Exactly solvable pieces for the spin-3/2 Heisenberg model on a six-coordinated trigonal net, J = (1/2, 1)

Spins 3/2 sit on an infinite six-coordinated trigonal net. Its 3D cell has six sites (A1 to A6), and A5(0,0,2) is A5 shifted by (0,0,2) cells. Each cell's 18 bonds form two symmetry classes:
class 1, J₁ = 1/2: A1–A2, A1–A5, A2–A5(0,0,2), A3–A4(0,0,1), A3–A6(0,0,−1), A4–A6 (making chains)
class 2, J₂ = 1: A1–A3, A1–A3(1,0,0), A1–A4, A1–A4(0,−1,0), A2–A3(0,−1,0), A2–A3(1,0,1), A2–A6, A2–A6(0,−1,0), A4–A5(−1,0,0), A4–A5(0,1,1), A5–A6(0,0,−1), A5–A6(1,0,−1) (making a connected net)
H = Σ J Sᵢ·Sⱼ counts each bond once, with ħ = 1. Bound the ground-state energy per site, e.

Decimal bounds are rounded outwards (lower ones down, upper ones up). Gaps and percentages come from the printed numbers.

Let cₖ be the mean of ⟨S·S⟩ over class k. The classes have 1 and 2 bonds per site, so e = (1/2)c₁ + 2c₂. An operator inequality on a small piece, averaged over its symmetry copies, constrains c₁ and c₂ in any state. Minimizing e under such constraints gives a lower bound. A piece's sites are numbered as listed, and a sum of spins shares its letter with its quantum number.

Single bonds allow −15/4 ≤ c₁, c₂ ≤ 9/4, so e ≥ −75/8, with the optimum c = (−15/4, −15/4).

Stars.
(a) On the four-arm star {A1, A3, A4, A3(1,0,0), A4(0,−1,0)}, K = S₂+S₃+S₄+S₅ and T = S₁+K give S₁·K = (1/2)T(T+1) − (1/2)K(K+1) − 15/8, with minimum −21/2 at (K, T) = (6, 9/2) (next −9 at (5, 7/2), then −15/2 at (4, 5/2)). Its four bonds of class 2 give 4c₂ ≥ −21/2, which the last optimum's −15 violates.
(b) On the six-arm star {A1, A2, A3, A4, A5, A3(1,0,0), A4(0,−1,0)}, K = S₂+…+S₇ and T = S₁+K give S₁·K = (1/2)T(T+1) − (1/2)K(K+1) − 15/8, with minimum −15 at (K, T) = (9, 15/2) (next −27/2 at (8, 13/2), then −12 at (7, 11/2)). Its bonds 1–2, 1–5 (class 1) and 1–3, 1–4, 1–6, 1–7 (class 2) give 2c₁ + 4c₂ ≥ −15, which the last optimum's −45/2 violates.
By (a) and (b), e = (1/4)(4c₂) + (1/4)(2c₁ + 4c₂) ≥ −21/8 − 15/4 = −51/8, now at c = (−9/4, −21/8).

Complete multipartite pieces.
(c) On the square {A1, A6, A2, A4} (opposite corners first), K = S₁+S₂, L = S₃+S₄ and T = K+L give K·L = (1/2)T(T+1) − (1/2)L(L+1) − (1/2)K(K+1), with minimum −12 at (K, L, T) = (3, 3, 0) (next −11 at (3, 3, 1)). Its bonds 1–3, 2–4 (class 1) and 1–4, 2–3 (class 2) give 2c₁ + 2c₂ ≥ −12, which the last optimum's −39/4 satisfies.
They gain nothing, as c = (−9/4, −21/8) still satisfies the one inequality kept for these pieces.

Trial states give upper bounds.
Point the spins in a plane, with A1 at 0°, A2 at 140°, A3 at 215°, A4 at 145°, A5 at 215°, A6 at 285°, and turn them by 285°, 290° and 215° per cell along the three axes. Then c₁ = (3/4)cos 140° + (3/2)cos 145° and c₂ = (3/8)cos 140° + (15/8)cos 145°, so e ≤ −4.5479.
Put A3, A4 and A6 down and A1, A2 and A5 up in every cell. Then 0 of 6 and 12 of 12 bonds are antiparallel, so c = (9/4, −9/4) and e ≤ −27/8 = −3.375.
On each antiparallel bond, with i up and j down, now apply exp(−2iθ SˣᵢSʸⱼ), and write s = sin θ, u = cos θ. These gates commute, and a partner of spin S shortens a site's mean spin by u^(2S). Summing 2S over a site's partners gives m = 12. With g = uᵐ⁻¹, a gated bond's ⟨S·S⟩ is multiplied by gᵢgⱼ + s(gᵢ + gⱼ), and any other's by u^(2S) for each partner that its ends don't share:
  c₁ = (9/4)u²⁴
  c₂ = −(9/4)u²² − (9/2)su¹¹
At s = 0.11, c ≈ (1.9442, −2.4309) and e ≤ −3.8897.

Each row keeps the pieces above it, except in the last column. Gaps run from the exact fractions above to the −4.5479 of the coplanar state, relative to its magnitude.
pieces added | inequalities kept for these pieces (the strongest for each left side) | e ≥ | gap | e ≥ from these and single bonds
single bonds | 4 | −9.3750 | 106% | −9.3750
stars | 6 | −6.3750 | 40% | −6.3750
complete multipartite pieces | 1 | −6.3750 | 40% | −8.6250
The last column also rests on:
  for complete multipartite pieces, e = (3/2)c₂ + (1/4)(2c₁ + 2c₂) ≥ −45/8 − 3 = −69/8
Of the inequalities kept in all rows together, four aren't printed above, as no bound in the table needs them.

So −6.3750 ≤ e ≤ −4.5479. The coplanar state, with c ≈ (−1.80326, −1.82318), leaves slack 3.2073 in (a) and 4.1008 in (b). Multiplied by 1/4 and 1/4, that is 44% and 56% of the gap of 1.8271. With e ≤ −4.5479, the inequalities above force c₁ ≤ 1.405; −2.625 ≤ c₂ ≤ −1.336.

Varying J₁ alone also uses:
  2c₁ + 2c₂ ≥ −21/2, from equal weights on the four-arm star {A1, A2, A3, A4, A5}
The bound is then a broken line:
J₁ | optimal c | e ≥
0 to 1 | (−9/4, −21/8) | −21/4 − (9/4)J₁
1 to 2 | (−3, −9/4) | −9/2 − 3J₁